How low can the lattice energy of rigid-ion Ca₃NP be, over all crystal structures?

Ions are modelled as classical hard spheres with central point charges: Ca²⁺ of radius 1 Å, N³⁻ of radius 1.45 Å and P³⁻ of radius 2.1 Å. Two ions that don't overlap have the energy Z_i Z_j/r, with r in Å, so the unit is e²/(4πε₀ Å), about 14.4 eV. The radii only define a model, which needn't reproduce a real compound. Bound E₀, the infimum of the Ewald energy per formula unit over all periodic arrangements with the composition Ca₃NP, at any density and with any cell.

Bounds are rounded outwards (lower ones down, upper ones up), and the separate crystals' energies up. Gaps come from the printed bounds, as does the final percentage saved, which is rounded up.

Onsager spreads each charge over its ion's surface. By Newton's theorem no pair energy changes, and the total with the self-energies Z²/(2R) is a nonnegative field energy. So E₀ ≥ −(12/1 + 9/1.45 + 9/2.1)/2 ≈ −(12 + 6.2069 + 4.2857)/2 ≥ −11.25. Shells of like sign may overlap, since that only lowers their repulsion. So the cations' shells can grow by δ if the anions' shrink by δ. The best δ solves 12/(1 + δ)² = 9/(1.45 − δ)² + 9/(2.1 − δ)², and δ = 0.2 gives E₀ ≥ −(12/1.2 + 9/1.25 + 9/1.9)/2 ≈ −(10 + 7.2 + 4.7368)/2 ≥ −10.97.

The contact distances are Ca–Ca 2, Ca–N 2.45, Ca–P 3.1, N–N 2.9, N–P 3.55, P–P 4.2, and the radius ratios are 0.69 and 0.48. Each structure type (or its antitype) below has its free parameters tuned within a range and is shrunk until ions touch. Only the nearest shells are listed.
type | N around Ca | P around Ca | touching, to 0.5% | volume (Å³) | E, at most
tilted perovskite (c/a = 2.3) | 2 at 2.45, 2 at 5.07 | 1 at 3.10, 2 at 3.37 | Ca–N, Ca–P | 113 | −9.213
cubic perovskite | 2 at 2.45, 8 at 5.48 | 4 at 3.46, 8 at 6.00 | Ca–N | 118 | −9.092
ilmenite (c/a = 2.62) | 2 at 2.45–2.46, 1 at 4.94 | 2 at 3.10, 1 at 4.23 | Ca–N, Ca–P, P–P | 127 | −9.083
BaNiO₃ (c/a = 1) | 2 at 2.45, 4 at 5.00 | 2 at 3.14, 2 at 3.59 | Ca–N | 107 | −8.905
The first is R-3c (hexagonal axes) with a = 6.982 and c/a = 2.3, P at (0, 0, 1/4), N at (0, 0, 0), Ca at (0.444, 0, 1/4). Separate crystals, (1/2) Ca₃N₂ (corundum type, −10.215 each) + (1/2) Ca₃P₂ (corundum type, −8.073 each), give −9.144.
The tilted perovskite type lies 1.757 above the better smearing bound. No shells overlap in it, so all of that is field energy.

More generally, replace each pair energy by a smooth h_ij(r) that is no larger beyond contact. If the matrix of Fourier transforms ĥ_ij(k) is positive semidefinite, the sum of h over all pairs and self-pairs is a sum of squares over k, so E₀ ≥ −[3h_CaCa(0) + h_NN(0) + h_PP(0)]/2. A semidefinite program takes h_ij as a Gaussian-smoothed pair energy plus a polynomial in r² times a Gaussian, and interval arithmetic verifies it. Its dual is the relaxed optimum, a set of neighbour shells (uncertified, and counted only above 0.02 neighbours) that no crystal need have. Gaps are relative to the best lattice energy found.
method | N touching Ca | P touching Ca | h_CaCa(0), h_NN(0), h_PP(0) | lower bound | gap | seconds (per Gaussian width)
ionic radii | – | – | 4.000, 6.207, 4.286 | −11.25 | 22% | –
shifted radii | – | – | 3.333, 7.200, 4.737 | −10.97 | 19% | –
degree 3 | 4.21 | 3.09 | 2.9925, 6.7385, 4.5622 | −10.140 | 10% | 1.4
degree 7 | 3.53 | 2.58 | 2.95303, 6.49493, 4.31200 | −9.834 | 6.7% | 2.2
degree 15 | 3.5 | 2.55 | 2.948, 6.480, 4.300 | −9.812 | 6.5% | 3.3
degree 23 | 3.51 | 2.55 | 2.9471, 6.4792, 4.3004 | −9.811 | 6.5% | 7.6
So −9.811 ≤ E₀ ≤ −9.213.

nearest shells | relaxed optimum | tilted perovskite type
Ca around Ca | 9.71 at 3.15, 14.4 at 4.74 | 4 at 3.37, 4 at 3.56
N around Ca | 3.51 at 2.45, 10.1 at 4.78 | 2 at 2.45, 2 at 5.07
P around Ca | 2.55 at 3.10, 7.05 at 5.53 | 1 at 3.10, 2 at 3.37
N around N | 6.4 at 3.22, 8.72 at 4.77 | 6 at 4.84, 6 at 6.70
P around N | 7.35 at 4.00, 3.43 at 5.51 | 2 at 4.01, 6 at 4.25
P around P | 5.6 at 6.24, 9.39 at 7.60 | 6 at 4.84, 6 at 6.70
Without the hard cores between like charges, the gap grows by less than a hundredth of itself.

So forming Ca₃NP from the separate crystals above can save at most 7.3% of their lattice energy.